Free energy of a spin-1/2 Heisenberg cluster on the Chvátal graph

Quantum spins a, b, c, d, e, f, g, h, i, j, k, l of size 1/2 have H = ΣJ S·S′ = a·b + a·j + b·c + c·d + d·e + e·f + f·k + g·l + h·i + j·k − 2 (a·e + a·g + b·f + b·h + c·g + c·i + d·h + d·j + e·i + f·l + g·k + h·l + i·k + j·l). With ħ and Boltzmann's constant 1, bound F = −T ln Z at T = 2.

Bounds are rounded outwards (lower ones down, upper ones up), and the gaps between them come from the printed numbers.

There are 2¹² = 4096 states. With X = S(S + 1) = 3/4, the means mₙ of Hⁿ over them are m₁ = 0, m₂ = ΣJ²XX′/3 = (10×(3/4)² + 14×4×(3/4)²)/3 = 99/8 and, with no triangles, m₃ = −ΣJ³XX′/6 = −(10×(3/4)² − 14×8×(3/4)²)/6 = 153/16. Exact integer traces give the next ones as 6975/16, 14295/16, 790479/32, 10604937/128.

Adding angular momenta, b·(a + c) ≥ −1, −2 e·(a + i) ≥ −1, −2 g·(a + c + k) ≥ −3/2, j·(a + k) ≥ −1, −2 f·(b + l) ≥ −1, −2 h·(b + d + l) ≥ −3/2, d·(c + e) ≥ −1, −2 i·(c + k) ≥ −1, −2 j·(d + l) ≥ −1, f·(e + k) ≥ −1, g·l ≥ −3/4 and h·i ≥ −3/4, so H ≥ −25/2. Likewise b·(a + c) ≤ 1/2, −2 e·(a + i) ≤ 2, −2 g·(a + c + k) ≤ 5/2, j·(a + k) ≤ 1/2, −2 b·(f + h) ≤ 2, d·(c + e) ≤ 1/2, −2 i·(c + k) ≤ 2, −2 d·(h + j) ≤ 2, f·(e + k) ≤ 1/2, −2 l·(f + h + j) ≤ 5/2, g·l ≤ 1/4 and h·i ≤ 1/4, so H ≤ 31/2.

Z/4096 is the mean over the spectrum of φ(x) = exp(−(1/2)x), whose derivatives alternate in sign. A Gauss, Radau or Lobatto rule replaces the spectrum by a few weighted nodes with the same first K moments. It fixes none, one or both of those two ends as nodes, and the others are the roots of an orthogonal polynomial. By Hermite's remainder it overestimates Z if it has a node at −25/2, and otherwise underestimates it.
K = 2: Radau gives (99/1349) φ(−25/2) + 0.9266 φ(99/100) ≈ 38.02 + 0.56, so F ≥ −23.942.
   Radau gives 0.9510 φ(−99/124) + (99/2021) φ(31/2) ≈ 1.4176 + 2×10⁻⁵, so F ≤ −17.333.
K = 3: Lobatto gives 0.04158 φ(−25/2) + 0.9340 φ(441/2902) + 0.02438 φ(31/2) ≈ 21.54 + 0.87 + 1×10⁻⁵, so F ≥ −22.855.
   Gauss, from the roots of 88x² − 68x − 1089, gives 0.5546 φ(−3.153) + 0.4454 φ(3.925) ≈ 2.683 + 0.063, so F ≤ −18.655.
K = 4: Radau, from the roots of 54044x² − 139684x − 571851, gives 0.0100788 φ(−25/2) + 0.65971 φ(−2.2079) + 0.3302 φ(4.793) ≈ 5.2209 + 1.9897 + 0.0301, so F ≥ −20.595.
   Radau, from the roots of 25332x² + 20900x − 281169, gives 0.4484 φ(−3.770) + 0.5463 φ(2.944) + 0.005273 φ(31/2) ≈ 2.953 + 0.125 + 2×10⁻⁶, so F ≤ −18.884.
K = 5: Lobatto, from the roots of x² − 0.9891x − 10.82, gives 0.006049 φ(−25/2) + 0.5644 φ(−2.832) + 0.4268 φ(3.821) + 0.002788 φ(31/2) ≈ 3.133 + 2.326 + 0.063 + 1×10⁻⁶, so F ≥ −20.054.
   Gauss, from the roots of x³ − 1.5912x² − 33.998x + 10.129, gives 0.2186 φ(−5.251) + 0.6346 φ(0.2946) + 0.1468 φ(6.547) ≈ 3.019 + 0.548 + 0.006, so F ≤ −19.182.
K = 6: Radau, from the roots of x³ − 4.291x² − 27.02x + 38.70, gives 0.002155 φ(−25/2) + 0.3308 φ(−4.238) + 0.5688 φ(1.255) + 0.09828 φ(7.274) ≈ 1.116 + 2.753 + 0.304 + 0.003, so F ≥ −19.495.
   Radau, from the roots of x³ + 0.7834x² − 32.04x − 16.23, gives 0.1567 φ(−5.814) + 0.6235 φ(−0.5043) + 0.2189 φ(5.535) + 0.0008911 φ(31/2) ≈ 2.868 + 0.802 + 0.014 + 4×10⁻⁷, so F ≤ −19.243.

Twenty traces took 43 s. Gaps are relative to −T ln 4096 − F, which is 2.69 at the last row's midpoint, and some odd K are skipped.
K | F ≥ | F ≤ | gap
6 | −19.495 | −19.243 | 9.4%
7 | −19.403 | −19.302 | 3.8%
8 | −19.340 | −19.313 | 1.0%
9 | −19.3301 | −19.3214 | 0.32%
10 | −19.3247 | −19.3226 | 0.078%
12 | −19.323529 | −19.323430 | 0.0037%
14 | −19.3234728 | −19.3234690 | 0.00014%
15 | −19.32347114 | −19.32347035 | 2.9×10⁻⁵%
For the lower bound at K = 6, the bond-by-bond floor −29/2 gives −19.609, and the floor −10.67 from a certified diagonalization gives −19.419.

The susceptibility has χT = tr M²e^(−H/T)/Z, with M = ΣSᶻ. The same rules bound that trace, on the spectrum weighted by M², and it is divided by the opposite bound on Z. The mean of M² over all states is ΣX/3 = 3, that of M²H is (2/9)ΣJXX′ = −9/4, and higher powers of H give 33, −1191/32, 7561/8, −9821/16. With K = 12:
T | F ≥ | F ≤ | χT ≥ | χT ≤
8 | −67.290 | −67.289 | 3.243 | 3.244
4 | −34.712 | −34.711 | 3.393 | 3.394
2 | −19.324 | −19.323 | 3.348 | 3.349
1 | −13.12 | −13.07 | 2.20 | 2.37
1/2 | −12.03 | −11.13 | 0.17 | 7.13